Order of two Bloch levels at M in a hexagonal lattice with space group P6₃mc

A particle in the infinite continuum has H = −∇² + V, with

V = −0.5 C₁ + 0.6 C₂
C₁ = [sin x − sin y − sin(x − y)] sin z
C₂ = sin 2z

The coordinates are the phases bᵢ·r of the cell's reciprocal basis, so ∇² = ∂x² + ∂x∂y + ∂y² + 0.5∂z², with energies in units of ħ²b₁²/2m. Reciprocal vectors G = (h, j, l) have integer entries, and |G|² = h² + hj + j² + 0.5l².

At Bloch vector k = (1/2, 0, 0), sector A is even under (x, y, z) → (x, x − y, z), and odd under (−x, −x + y, z + π). Sector B is even under (−x, −x + y, z + π) and (x, x − y, z). Bound their lowest levels, E_A and E_B, and Δ = E_B − E_A.

Bounds are rounded outwards (lower ones down, upper ones up). Percentages, and bounds on Δ for this V, come from the printed numbers.

Term by term V ≥ −(0.5×3 + 0.6×1) = −2.1, and subdividing the cell proves V ≥ v = −1.65.

Sector A has symmetrized waves of kinetic energy 0.25, 0.75, 0.75, …, of which 13 are needed.

function | kinetic energy t | mean square
f₁ = sin(x/2) | 0.25 | 1/2
f₂ = cos(x/2) sin z | 0.75 | 1/4
f₃ = cos(x/2 − y) cos z | 1.25 | 1/4
f₄ = cos(x/2 − y) sin z | 1.25 | 1/4
f₅ = sin(3x/2 − y) + sin(x/2 + y) | 1.75 | 1
f₆ = cos(3x/2 − y) sin z + cos(x/2 + y) sin z | 2.25 | 1/2
f₇ = sin(x/2) sin 2z | 2.25 | 1/4
f₈ = sin(x/2) cos 2z | 2.25 | 1/4
f₉ = cos(3x/2) sin z | 2.75 | 1/4
f₁₀ = sin(3x/2 − 2y) − sin(x/2 − 2y) | 3.25 | 1
f₁₁ = sin(3x/2 − y) cos 2z + sin(x/2 + y) cos 2z | 3.75 | 1/2
f₁₂ = sin(3x/2 − 2y) cos 2z − sin(x/2 − 2y) cos 2z | 5.25 | 1/2
f₁₃ = cos(x/2 − y) cos 3z | 5.25 | 1/4

C₁f₁ = (1/2) f₂ − f₄ + (1/2) f₆ − (1/2) f₉
C₂f₁ = f₇
Vf₁ = −0.25 f₂ + 0.5 f₄ − 0.25 f₆ + 0.6 f₇ + 0.25 f₉
C₁f₄ = −(1/2) f₁ + (1/4) f₅ + (1/2) f₈ − (1/4) f₁₀ − (1/4) f₁₁ + (1/4) f₁₂
C₂f₄ = (1/2) f₃ − (1/2) f₁₃
Vf₄ = 0.25 f₁ + 0.3 f₃ − 0.125 f₅ − 0.25 f₈ + 0.125 f₁₀ + 0.125 f₁₁ − 0.125 f₁₂ − 0.3 f₁₃

So f₁ has energy θ = 0.25, and squared couplings (after normalization) w₂ = 0.25²/2 = 0.03125, w₄ = 0.5²/2 = 0.125, w₆ = 0.25² = 0.0625, w₇ = 0.6²/2 = 0.18 and w₉ = 0.25²/2 = 0.03125. Orthogonal to f₁ and f₄, H ≥ t + v ≥ 0.75 − 1.65 = −0.9. So E = −0.94 is a lower bound if the Schur complement of H − E on f₁ and f₄ is nonnegative. Each other function lowers that by at most the product of its couplings over t + v − E, which leaves 1/2 × [[a, b], [b, c]], with
a = 1.19 − 0.03125/0.04 − 0.2425/1.54 − 0.03125/2.04 ≥ 0.235
c = 1.095 − 0.045/0.54 − 0.03125/1.04 − 0.03125/1.54 − 0.03125/2.54 − 0.015625/3.04 − 0.060625/4.54 ≥ 0.93
b = 0.25
As a > 0 and ac ≥ b², E_A ≥ −0.94. From above, f₁ + u f₄ has energy (0.25 + 0.5 u + 0.625 u²)/(1 + 0.5 u²), and u = −0.45 gives E_A ≤ 0.14.

Sector B starts at t = 0.25, 0.75, 0.75, …, of which twelve are needed.

function | t | mean square
g₁ = cos(x/2) | 0.25 | 1/2
g₂ = sin(x/2) sin z | 0.75 | 1/4
g₃ = sin(x/2) cos z | 0.75 | 1/4
g₄ = sin(3x/2 − y) sin z + sin(x/2 + y) sin z | 2.25 | 1/2
g₅ = sin(3x/2 − y) cos z + sin(x/2 + y) cos z | 2.25 | 1/2
g₆ = cos(x/2) sin 2z | 2.25 | 1/4
g₇ = sin(3x/2) sin z | 2.75 | 1/4
g₈ = sin(3x/2) cos z | 2.75 | 1/4
g₉ = sin(x/2) cos 3z | 4.75 | 1/4
g₁₀ = sin(3x/2 − y) cos 3z + sin(x/2 + y) cos 3z | 6.25 | 1/2
g₁₁ = sin(3x/2) cos 3z | 6.75 | 1/4
g₁₂ = cos(x/2) cos 4z | 8.25 | 1/4

C₁g₁ = (1/2) g₂ − (1/2) g₄ + (1/2) g₇
C₂g₁ = g₆
Vg₁ = −0.25 g₂ + 0.25 g₄ + 0.6 g₆ − 0.25 g₇
C₁g₆ = (1/4) g₃ − (1/4) g₅ + (1/4) g₈ − (1/4) g₉ + (1/4) g₁₀ − (1/4) g₁₁
C₂g₆ = (1/2) g₁ − (1/2) g₁₂
Vg₆ = 0.3 g₁ − 0.125 g₃ + 0.125 g₅ − 0.125 g₈ + 0.125 g₉ − 0.125 g₁₀ + 0.125 g₁₁ − 0.3 g₁₂

Here θ = 0.25, and w₂ = 0.25²/2 = 0.03125, w₄ = 0.25² = 0.0625, w₆ = 0.6²/2 = 0.18 and w₇ = 0.25²/2 = 0.03125. Keeping g₁ and g₆, with E = −0.93 below 0.75 − 1.65:
a = 1.18 − 0.03125/0.03 − 0.0625/1.53 − 0.03125/2.03 ≥ 0.082
c = 1.59 − 0.0078125/0.03 − 0.015625/1.53 − 0.0078125/2.03 − 0.0078125/4.03 − 0.015625/5.53 − 0.0078125/6.03 − 0.045/7.53 ≥ 1.303
b = 0.3
As a > 0 and ac ≥ b², E_B ≥ −0.93. From above, g₁ + u g₆ has energy (0.25 + 0.6 u + 1.125 u²)/(1 + 0.5 u²), and u = −0.29 gives E_B ≤ 0.17.

So far −1.07 ≤ Δ ≤ 1.11, which leaves the order open. Now let P project on a sector's n functions of least kinetic energy, listed above or not. Ritz's upper bound ignores the rest. Schur's lower bound keeps the couplings to them, but lowers V to −1.65 among them. Aronszajn's lowers W = V + 1.65 ≥ 0 to WP(PWP)⁻¹PW, and also bounds the second level, which Temple's inequality needs.

sector | n | Ritz (upper) | Schur | Aronszajn | Temple | (upper − best lower)/splitting | time
A | 1 | 0.25 | −0.94 | −0.91 | no bound | 2407% | 6 ms
A | 3 | 0.18 | −0.61 | −0.52 | no bound | 1452% | 6 ms
A | 11 | −0.041 | −0.097 | −0.090 | −0.273 | 102% | 6 ms
A | 30 | −0.0703 | −0.0729 | −0.0727 | −0.0972 | 5.0% | 9 ms
A | 66 | −0.072234 | −0.072270 | −0.072269 | −0.072988 | 0.073% | 16 ms
A | 151 | −0.07226458 | −0.07226504 | −0.07226503 | −0.07227992 | 0.00093% | 93 ms
B | 1 | 0.25 | −0.94 | −0.91 | no bound | 2407% | 7 ms
B | 4 | 0.14 | −0.24 | −0.18 | no bound | 664% | 10 ms
B | 10 | 0.021 | −0.076 | −0.059 | −0.634 | 166% | 6 ms
B | 24 | −0.0212 | −0.0250 | −0.0247 | −0.0811 | 7.3% | 9 ms
B | 56 | −0.02398 | −0.02409 | −0.02409 | −0.02713 | 0.23% | 13 ms
B | 128 | −0.02407017 | −0.02407071 | −0.02407070 | −0.02409974 | 0.0011% | 44 ms

Hence 0.04819388 ≤ Δ ≤ 0.04819486, and A is lower. Among all the levels at this k (uncertified), E_A is band 1 and E_B is band 2.

First-order perturbation theory gives Δ = 0, missing the splitting. Second order gives 0.25 − 0.03125/0.5 − 0.125/1 − 0.2425/2 − 0.03125/2.5 ≈ −0.07125 for A, which is provably too high, by about 2.1% of |Δ|. For B it gives 0.25 − 0.03125/0.5 − 0.2425/2 − 0.03125/2.5 ≈ 0.05375, which is provably too high, by about 161% of |Δ|.

By Hellmann–Feynman, ⟨C⟩ is a level's slope in that term's amplitude. Every term has mean 0 in f₁ and g₁. The means in the converged states are uncertified, and the last column is proved.

term | mean in state A | in state B | Δ without the term
C₁ | 0.86 | 0.85 | [−0.000001, 0.000001]
C₂ | −0.32 | −0.36 | [0.0605, 0.0606]